One qubit and one mode with tilted coupling

With Pauli matrices X, Y, Z and an untruncated oscillator a, in units of a's quantum,
H = 0.5Z + a†a + (X + 0.5Z)(a + a†).
Bound the ground energy E from below, by sums of squares and by constraints on the ground state's moments.

Bounds are rounded outwards (lower ones down, upper ones up). Gaps and percentages come from the printed numbers, unless stated otherwise.

H is real. A Ritz state with up to 12 quanta gives E ≤ −1.520936, which is S ≈ 1.02 below the uncoupled level at −0.500. Dropping the square A†A with A = X + 0.5Z + a leaves −1.25 + 0.5Z, so E ≥ −1.7500, a gap of 0.22 S.

Any other squares A†A may be dropped too, if what remains acts on the qubit alone. Letting A combine a, a† and qubit operators of the same symmetry gives −1.5594, closing 83% of that gap. Further terms in A, the best pair first, with the runners-up in brackets:
Xa and Xa†: −1.5281, 97% closed (in their place, the pair with Za would reach about −1.5450 and that with iYa −1.5594).
iYa and iYa†: −1.5251, 98% closed (in their place, the pair with Za would reach about −1.5251).

Pruned and rounded, such a certificate is H = R + Σ Qᵢⱼvᵢ†vⱼ, with Q positive semidefinite and given by its lower triangle:
v = (1, X, iY, Z, a, a†, Xa, Xa†),
Q = [0.574; 0.068, 0.574; −0.28, −0.125, 0.158; 0.125, 0.28, −0.108, 0.158; −0.088, 0.412, −0.048, 0.202, 0.458; 0.088, 0.088, −0.048, 0.048, 0, 0.042; 0.412, −0.088, −0.202, 0.048, −0.04, 0, 0.458; 0.088, 0.088, −0.048, 0.048, 0, 0.04, 0, 0.042].
Expanding reproduces H's terms with oscillators, here up to adjoints:
Xa: 0.412 + 0.088 + 0.412 + 0.088 = 1
Za: 0.202 + 0.048 + 0.202 + 0.048 = 0.5
a†a: 0.458 + 0.042 + 0.458 + 0.042 = 1
a: −0.088 + 0.088 − 0.088 + 0.088 = 0
iYa: 0.048 − 0.048 + 0.048 − 0.048 = 0
Xa†a: −2·0.04 + 2·0.04 = 0
What remains is R = −1.548, so E ≥ −1.548. This short version closes 88% of the first gap.

Allowing every A that is linear in the oscillator is the same as minimizing ⟨H⟩ over moments of degree 2 with all ⟨A†A⟩ ≥ 0, and gives −1.5251. An eigenstate also has ⟨[H, O]⟩ = 0, which that optimum violates. For example, with shares from unrounded bounds:
[H, Za] = −0.5 − iY − Za − 2i(Ya² + Ya†a) has the mean 0.085. Imposed alone, it closes 26% of what is left.
[H, Xa] = −1 + 0.5iY − Xa + iYa + i(Ya² + Ya†a) has the mean −0.023. Imposed alone, it closes 4.5% of what is left.
[H, iYa] = 0.5X − Z + Xa − iYa + Xa² + Xa†a − 2(Za² + Za†a) has the mean 0.088. Imposed alone, it closes 4.3% of what is left.
A ground state has ⟨O†[H, O]⟩ ≥ 0 as well, since O cannot lower its energy. One case limits the fourth moment:
O = a²: ⟨2Xa†²a + Za†²a + 2a†²a²⟩ ≤ 0.

In the table O runs over the products whose commutator fits the degree, and ⟨Oᵢ†[H, Oⱼ]⟩ is a positive matrix.
constraints | moments | lower bound | gap/S | time
degree 2: squares | 13 | −1.5251 | 0.0041 | 8 ms
and [H, O] | 13 | −1.52145 | 5.0e-4 | 10 ms
and O†[H, O] | 13 | −1.52145 | 5.0e-4 | 10 ms
degree 4: squares alone | 32 | −1.5251 | 0.0041 | 20 ms
and O†[H, O] for O = a² | 32 | −1.52163 | 6.8e-4 | 20 ms
and [H, O] | 32 | −1.52111 | 1.7e-4 | 20 ms
and O†[H, O] | 32 | −1.520949 | 1.3e-5 | 40 ms
Squares of degree 4 alone gain nothing, as their quartic terms cannot cancel. The solver's residuals are bounded with the ground state's ‖aᵏψ‖ ≤ 1.5ᵏ, which follows from taking those powers for O. Maximizing ⟨H⟩ under the last row's constraints gives E ≤ −1.5171 with no trial state.

With ⟨H⟩ held below the Ritz bound, the sixth row encloses these moments of the equal mixture of ground states:
moment | first row's optimum (uncertified) | proved
⟨Z⟩ | −0.616 | [−0.6195, −0.6184]
⟨Xa⟩ | −0.881 | [−0.880, −0.877]
⟨Za⟩ | −0.621 | [−0.632, −0.629]
⟨a²⟩ | 1.191 | [1.192, 1.195]
⟨a†a⟩ | 1.166 | [1.173, 1.179]